Classical Heisenberg spins on the bcc lattice, with J₁, J₃ and J₄

The infinite bcc lattice consists of the integer points (x, y, z) with all three coordinates even or all odd, with metric R² = x² + y² + z². Each site has a classical unit vector S in three dimensions, and H = Σ J Sᵢ·Sⱼ, counting each pair once, with couplings labelled by symmetry class.

class | R² | example | pairs per site
1 | 3 | (0,0,0) to (1,1,1) | 4
3 | 8 | (0,0,0) to (2,2,0) | 6
4 | 11 | (0,0,0) to (3,1,1) | 12

Bound the ground-state energy per site, E₀, for (J₁, J₃, J₄) = (−4, −1, 2), (6, 1, −2), (−8, −4, 1) and (6, 2, −1).

Decimal bounds are rounded outwards (lower ones down, upper ones up). The field that saturates the spins is rounded up, and gaps come from the printed bounds.

The Luttinger–Tisza method relaxes |S| = 1 on every site to ⟨|S|²⟩ = 1 on average. The energy is then a quadratic form in Fourier modes, so E₀ ≥ min λ(k), where λ is Λ = ½ Σ J e^(ik·r), summed over the separations r. Here k·r = ux + vy + wz.
Λ = 4J₁ cos u cos v cos w + 2J₃(cos 2u cos 2v + cos 2u cos 2w + cos 2v cos 2w) + 4J₄(cos 3u cos v cos w + cos u cos 3v cos w + cos u cos v cos 3w)

Symmetric points of the zone give:
k₁ = (0°, 0°, 0°): 4J₁ + 6J₃ + 12J₄
k₂ = (180°, 0°, 0°): 6J₃ − 4J₁ − 12J₄
k₃ = (90°, 90°, 0°): −2J₃
k₄ = (90°, 90°, 90°): 6J₃

For (−4, −1, 2), in terms of each class's mean C = ⟨Sᵢ·Sⱼ⟩, the energy per site is E = −16C₁ − 6C₃ + 24C₄ ≥ −46. A squared sum of the spins a, b, c, … of a cluster is never negative, and averaging it over the cluster's symmetry images constrains these means. Brackets give the classes of its pairs. Elaborate squares can do better than simple ones, but are listed only where they match the best bound from λ.
On the 5-site cluster a (0,0,0), b (0,2,0), c (1,1,1), d (3,1,1), e (0,0,2) [ac, bc, ce in class 1; ab, ae, cd in a further class 2, with R² = 4; be in 3; ad, bd, de in 4], ⟨|a + b − c + 2d + e|²⟩ = 8 − 6C₁ + 2C₃ + 12C₄, so L₁ = 4 − 3C₁ + C₃ + 6C₄ ≥ 0.
On the sites of L₁, ⟨|a + b − 2c + d + e|²⟩ = 8 − 12C₁ + 2C₃ + 6C₄, so L₂ = 4 − 6C₁ + C₃ + 3C₄ ≥ 0.
On the 6-site cluster a (3,1,−1), b (0,0,0), c (2,0,0), d (0,2,0), e (1,1,1), f (3,1,1) [ac, be, ce, cf, de in 1; af, bc, bd, ef in 2; ae, cd in 3; ab, ad, bf, df in 4], ⟨|a + b − c + d − e + f|²⟩ = 6 − 6C₁ − 4C₃ + 8C₄, so L₃ = 3 − 3C₁ − 2C₃ + 4C₄ ≥ 0. So E + 434/25 = (22/15)L₁ + (4/75)L₂ + (94/25)L₃ ≥ 0.
In floating point, λ = 2, −14, 2, −6 at the symmetric points. A numerical search suggests the line k = (q, q, q). Along it, with t = cos q, λ = 96t⁵ − 24t⁴ − 88t³ + 24t² − 6, which is least at t = 0.7537. The least found is −14.4396, at k = (41.1°, 41.1°, 41.1°). A grid of N steps along each reciprocal period misses at most B(2π/N)²/8, where B sums bounds on Λ's second derivatives in those phases. With B = 180, the grids N = 8, 64, 8192 (refined only where needed, in interval arithmetic) have the least λ = −14.1421, −14.4155, −14.4396, and so prove E₀ ≥ −28.1, −14.64, −14.4397, in 0.3 s.
Coplanar spins at azimuth k·r on the site at r, with k = (41.1°, 41.1°, 41.1°), all at polar angle 90° (as whenever none is given), have C = (0.427917, 0.018419, −0.311767) and E ≤ −14.4395. So −14.4397 ≤ E₀ ≤ −14.4395. Relative to the size of the upper bound, the gaps were 219% (bonds), 20% (squares) and 0.0014% (Luttinger–Tisza, all from the grid and rounding). The lower bound used only ⟨|S|²⟩ = 1, so it holds for every mode. The uniform mode has eigenvalue 2, so at magnetization M, E ≥ −14.4397 + 16.4397M², and a field h ≥ 32.88, which adds −hM, saturates the spins.

For (6, 1, −2), E = 24C₁ + 6C₃ − 24C₄ ≥ −54.
On the sites of L₁, ⟨|a + b + 2c − d + e|²⟩ = 8 + 12C₁ + 2C₃ − 6C₄, so L₄ = 4 + 6C₁ + C₃ − 3C₄ ≥ 0.
On the centred tetrahedron a (0,0,0), b (2,2,0), c (1,1,1), d (2,0,2), e (0,2,2) [ac, bc, cd, ce in 1; ab, ad, ae, bd, be, de in 3], ⟨|a + b + 2c + d + e|²⟩ = 8 + 16C₁ + 12C₃, so L₅ = 2 + 4C₁ + 3C₃ ≥ 0.
On the sites of L₁, ⟨|a + b + c − 2d + e|²⟩ = 8 + 6C₁ + 2C₃ − 12C₄, so L₆ = 4 + 3C₁ + C₃ − 6C₄ ≥ 0. So E + 492/23 = (56/23)L₄ + (6/23)L₅ + (64/23)L₆ ≥ 0.
Here λ = 6, 6, −2, 6 at the symmetric points. A numerical search suggests the line k = (180° − q, q, q). Along it, with t = cos q, λ = 96t⁵ + 24t⁴ − 96t³ − 24t² + 6, which is least at t = 0.7610. The least found is −17.6564, at k = (139.6°, 40.4°, 40.4°). With B = 192, the grids N = 8, 64, 8192 have the least λ = −16.9706, −17.6192, −17.6564, and so prove E₀ ≥ −31.8, −17.86, −17.6565, in 0.4 s.
Coplanar spins with k = (139.6°, 40.4°, 40.4°) have C = (−0.44165, 0.02556, 0.30042) and E ≤ −17.6563. So −17.6565 ≤ E₀ ≤ −17.6563. The gaps were 206% (bonds), 21% (squares) and 0.0011% (Luttinger–Tisza, all from the grid and rounding).

For (−8, −4, 1), E = −32C₁ − 24C₃ + 12C₄ ≥ −68.
On (−2,0,0), (0,2,0), (1,1,1) [bc in 1; ab in 3; ac in 4], ⟨|2b − a − c|²⟩ = 6 − 4C₁ − 4C₃ + 2C₄, so L₇ = 3 − 2C₁ − 2C₃ + C₄ ≥ 0. So E + 44 = 12L₇ + 8(1 − C₁) ≥ 0.
Here λ = −44, −4, 8, −24 at the symmetric points. The least found is −44, at k₁.
Collinear spins with k = (0°, 0°, 0°) have C = (1, 1, 1) and E = −44. So E₀ = −44. The gaps were 55% (bonds) and 0 (squares).

For (6, 2, −1), E = 24C₁ + 12C₃ − 12C₄ ≥ −48. Better, E + 384/23 = (28/23)L₄ + (72/23)L₅ + (32/23)L₆ ≥ 0.
Here λ = 24, 0, −4, 12 at the symmetric points. A numerical search suggests the line k = (q, 180° − q, 0). Along it, with t = cos 2q, λ = 12t² + 2t − 14, which is least at t = −1/12, where it is −169/12. The least found is −169/12, at k = (132.6°, 47.4°, 0°). With B = 150, the grids N = 8, 64, 8192 have the least λ = −14, −14.0807, −14.0833, and so prove E₀ ≥ −25.6, −14.27, −14.0834, in 2 s.
Coplanar spins with k = (180°, 47.4°, −47.4°) have C = (−0.45816, −0.05345, 0.20384) and E ≤ −14.0833. So −14.0834 ≤ E₀ ≤ −14.0833. The gaps were 241% (bonds), 19% (squares) and 0.00071% (Luttinger–Tisza, all from the grid and rounding).